Closed-form bounds for a C₂₀H₁₄ hydrocarbon with four hexagons in the Hubbard model

The molecule is C₂₀H₁₄, with the SMILES C=Cc1cccc2c1ccc1cc3ccccc3cc12. Its 20 carbons, numbered in that order, have one π orbital each, and the 23 bonds are 1–2–…–20, 3–8, 7–20, 11–20 and 13–18. The Hamiltonian is H = −t Σ hᵢⱼ + U Σ nᵢ↑nᵢ↓, where hᵢⱼ = Σσ (c†ᵢσ cⱼσ + h.c.) hops along a bond. Here t = 1 and U = 12, so energies are in units of t.

We bracket E₀, the lowest energy of this finite lattice model with 20 π electrons, from the bond graph and its spectrum. Working figures are rounded, while bounds come from interval arithmetic.

Bounds are rounded outwards (lower ones down, upper ones up), and working figures to the nearest. Gaps and percentages come from the printed bounds, and a percentage after “at least” is rounded down.

The graph is bipartite, with the 10 atoms 1, 3, 5, 7, 9, 11, 13, 15, 17 and 19 on one sublattice and 10 on the other, so by Lieb's theorem the ground state has spin 0. Its adjacency matrix A has no zero eigenvalues, and the eigenvalues are ±x, where y = x² solves y¹⁰ − 23y⁹ + 220y⁸ − … + 49 = 0. So x = 2.5024, 2.2235, 1.8360, 1.5380, 1.3466, 1.3103, 1 (twice), 0.5832 and 0.4330. Dropping the repulsion gives E₀ ≥ −2Σx ≥ −27.546.

At half filling the repulsion equals 6Σ(nᵢ − 1)². Give each atom all of its repulsion and half of each hop. Its d neighbours act as one orbital with hopping √d/2, so that star's lowest energy is 3 − √(9 + d). With one of degree 1, 12 of degree 2 and seven of degree 3, E₀ ≥ −0.1623 − 12×0.3167 − 7×0.4642 = −7.2121.

Langer and Mattis's bound splits H − 60 by spin, into two copies of Tσ + 3Σsᵢ(nᵢσ − ½), where Tσ is one spin's hopping and sᵢ = 2nᵢ,−σ − 1 = ±1 is conserved. With s the diagonal matrix of those signs, each is at least −½tr√(A² + 9 − 3(As + sA)). Changing sign on one sublattice reverses only the last term, so by concavity it can be dropped:
E₀ ≥ 60 − tr√(A² + 9) ≈ 60 − 2(3.9067 + 3.7342 + 3.5172 + 3.3713 + 3.2884 + 3.2737 + 2×3.1623 + 3.0562 + 3.0311) = −7.0068, and the certified bound is E₀ ≥ −7.007.

Counting closed walks avoids the eigenvalues. From tr A² = 46, Jensen's inequality gives E₀ ≥ 60 − 20√(23/10 + 9) ≥ −7.231. The graph has 23 bonds, 33 two-bond paths, 48 three-bond paths, seven three-armed stars and four 6-cycles, so tr A⁴ = 2×23 + 4×33 = 178 and tr A⁶ = 2×23 + 12×33 + 6×48 + 12×7 + 12×4 = 862. The Gauss rule with these moments of y = x² has nodes at the roots of 361y² − 2263y + 1992, 1.0592 and 5.2095, with weights 14.0207 and 5.9793. It can only overestimate √(y + 9), whose fourth derivative is negative, so E₀ ≥ −7.008, which recovers 99.6% of the 0.224 that Jensen lost.

For upper bounds, let the two spins fill the negative levels of −A with opposite staggered potentials ±Δ. At Δ = 5.8, with ω = √(x² + Δ²), each eigenvalue ±x contributes −x²/ω to the hopping energy and Δ/ω to the total staggered moment.

x | eigenvalues | ω | x²/ω | Δ/ω
2.5024 | 2 | 6.3168 | 0.9913 | 0.9182
2.2235 | 2 | 6.2116 | 0.7959 | 0.9337
1.8360 | 2 | 6.0837 | 0.5541 | 0.9534
1.5380 | 2 | 6.0005 | 0.3942 | 0.9666
1.3466 | 2 | 5.9543 | 0.3045 | 0.9741
1.3103 | 2 | 5.9462 | 0.2887 | 0.9754
1.0000 | 4 | 5.8856 | 0.1699 | 0.9855
0.5832 | 2 | 5.8292 | 0.0583 | 0.9950
0.4330 | 2 | 5.8161 | 0.0322 | 0.9972

The hopping energy is −7.5180, and the moment per atom is m = 0.96846. Each atom's double occupancy is (1 − mᵢ²)/4, and uneven moments only lower the total, so this spin-density wave's repulsion is at most 60(1 − m²) ≈ 3.7251, and E₀ ≤ −3.792. A self-consistent unrestricted determinant reaches −3.795, with |n↑ − n↓| = 0.99 (1), 0.97 (2, 4, 5, 6, 9, 10, 12, 14, 15, 16, 17, 19) and 0.96 (3, 7, 8, 11, 13, 18, 20) on the atoms in brackets.

A product of singlets puts the six-electron ground state on the hexagons {3, 4, 5, 6, 7, 8} and {11, 12, 13, 18, 19, 20} (at most −1.3998 each) and the two-electron one on 1–2, 9–10, 14–15 and 16–17 (6 − √40 = −0.3246 each). The other seven bonds average to zero, so E₀ ≤ −4.097.

With the product of singlets, −7.007 ≤ E₀ ≤ −4.097, a gap of 71% of that state's binding energy from separate atoms. A matrix-product state of bond dimension 200 reaches −4.988, so at least 30% of that gap is on the upper side. Redoing the closed-form constructions at other U, with Δ retuned (to 0, the free determinant, for U ≤ 2), gives:

U | E₀ ≥ | ≤ spin-density wave | ≤ product of singlets | gap to the best of these
0.5 | −25.195 | −25.045 | −21.612 | 0.60%
1 | −23.127 | −22.545 | −19.448 | 2.6%
2 | −19.712 | −17.545 | −15.763 | 12%
4 | −14.919 | −10.555 | −10.651 | 40%
8 | −9.672 | −5.615 | −5.984 | 62%
16 | −5.447 | −2.857 | −3.105 | 75%